Landau levels with both Rashba and Dresselhaus coupling

An electron in the continuum plane has H = ½π² + 0.2(σ_xπ_y − σ_yπ_x) + ½(σ_xπ_x − σ_yπ_y) + σ_z, with π = p + (−y, x) for a field B = 2, Pauli matrices σ and ħ = m = e = 1. With n the Landau index, the parity (−1)ⁿσ_z is conserved. Enclose E, the third Landau level of parity +1.

Bounds, including intermediate ones, are rounded outwards (lower ones down, upper ones up). Relative gaps come from the printed numbers.

The state (n, σ_z) has energy 2(n + ½) + σ_z. The Rashba term joins (n, ↑) to (n + 1, ↓), with the squared element 2·2·0.2²(n + 1) = 0.16(n + 1). The Dresselhaus term joins (n, ↓) to (n + 1, ↑), with (n + 1). The sector is a chain with energies aᵢ and bonds bᵢ from i to i + 1:
i | n, spin | aᵢ | bᵢ²
0 | 0, ↑ | 2 | 0.16
1 | 1, ↓ | 2 | 2
2 | 2, ↑ | 6 | 0.48
3 | 3, ↓ | 6 | 4
4 | 4, ↑ | 10 | 0.8
5 | 5, ↓ | 10 | 6
6 | 6, ↑ | 14 | 1.12
7 | 7, ↓ | 14 | 8
8 | 8, ↑ | 18 | 1.44
9 | 9, ↓ | 18 | 10

Cutting the chain gives upper bounds. For lower bounds, Cauchy–Schwarz trades each bond b of the tail for shifts −w and −b²/w of its two sites. If the tail then stays above ε, there are at most as many levels below ε as negative pivots dᵢ = aᵢ − ε − bᵢ²/dᵢ₊₁.

Keep 4 sites, with w alternating between 0.82 and 0.19 from b₃ on. Site 4 becomes 10 − 0.19 − 4/0.82 ≥ 4.93, and site 5 becomes 10 − 0.82 − 0.8/0.19 ≥ 4.96. Every two sites these rise by 1.6 and 2.3. At ε = 4.91:
  d₃ = 1.09 − 0.82 ≈ 0.270
  d₂ = 1.09 − 0.48/0.270 ≈ −0.687778
  d₁ = −2.91 + 2/0.687778 ≈ −0.00208
  d₀ = −2.91 + 0.16/0.00208 ≈ 74
With two negative pivots, E ≥ 4.91. The plain cut at ε = 5.54 has
  d₃ = 0.46
  d₂ = 0.46 − 0.48/0.460 ≈ −0.5835
  d₁ = −3.54 + 2/0.5835 ≈ −0.112
  d₀ = −3.54 + 0.16/0.112 ≈ −2.1
With three negative pivots, E ≤ 5.54.

Keep 8 sites, with w alternating between 0.62 and 0.12 from b₇ on. Site 8 becomes 18 − 0.12 − 8/0.62 ≥ 4.9767741, and site 9 becomes 18 − 0.62 − 1.44/0.12 ≥ 5.3800000. Every two sites these rise by 0.77 and 1.3. At ε = 4.9152111:
  d₇ = 9.0847889 − 0.62 ≈ 8.464789
  d₆ = 9.0847889 − 1.12/8.464789 ≈ 8.95247609
  d₅ = 5.0847889 − 6/8.95247609 ≈ 4.414583256
  d₄ = 5.0847889 − 0.8/4.414583256 ≈ 4.9035713414
  d₃ = 1.0847889 − 4/4.9035713414 ≈ 0.2690569117
  d₂ = 1.0847889 − 0.48/0.2690569117 ≈ −0.699220278
  d₁ = −2.9152111 + 2/0.699220278 ≈ −0.05488216
  d₀ = −2.9152111 + 0.16/0.05488216 ≈ 0.00013
With two negative pivots, E ≥ 4.9152111. The plain cut at ε = 4.9152146 has
  d₇ = 9.0847854
  d₆ = 9.0847854 − 1.12/9.08479 ≈ 8.961502
  d₅ = 5.0847854 − 6/8.961502 ≈ 4.4152548
  d₄ = 5.0847854 − 0.8/4.4152548 ≈ 4.903595404
  d₃ = 1.0847854 − 4/4.903595404 ≈ 0.2690574146
  d₂ = 1.0847854 − 0.48/0.2690574146 ≈ −0.699220444
  d₁ = −2.9152146 + 2/0.699220444 ≈ −0.05488633
  d₀ = −2.9152146 + 0.16/0.05488633 ≈ −0.000099
With three negative pivots, E ≤ 4.9152146.

In exact arithmetic, with gaps relative to the cyclotron energy 2:
sites | first w | lower | upper | relative gap | seconds
3 | 1.3 | 4.6 | 6.5 | 0.95 | 0.03
4 | 0.82 | 4.91 | 5.54 | 0.32 | 0.03
5 | 0.19 | 4.914 | 4.937 | 0.012 | 0.04
6 | 0.68 | 4.9151 | 4.9182 | 0.0016 | 0.03
8 | 0.62 | 4.9152111 | 4.9152146 | 1.8e-6 | 0.04
10 | 0.59 | 4.9152111829 | 4.9152111844 | 7.5e-10 | 0.04

The eigenstate's weights on sites 0 to 7 are about 5.1e-4, 0.0271, 0.1107, 0.7342, 0.1221, 0.0050, 3.8e-4 and 5.9e-6 (uncertified). They give ⟨σ_z⟩ ≈ −0.533.

The first three levels of each parity:
parity | level | lower | upper
+1 | 1 | 1.32462 | 1.32463
+1 | 2 | 2.21061 | 2.21062
+1 | 3 | 4.91521 | 4.91522
−1 | 1 | −0.24051 | −0.24050
−1 | 2 | 3.10507 | 3.10508
−1 | 3 | 4.45899 | 4.45900
The ground level has parity −1, and the first gap lies between 1.56512 and 1.56514, against 2 without spin–orbit coupling.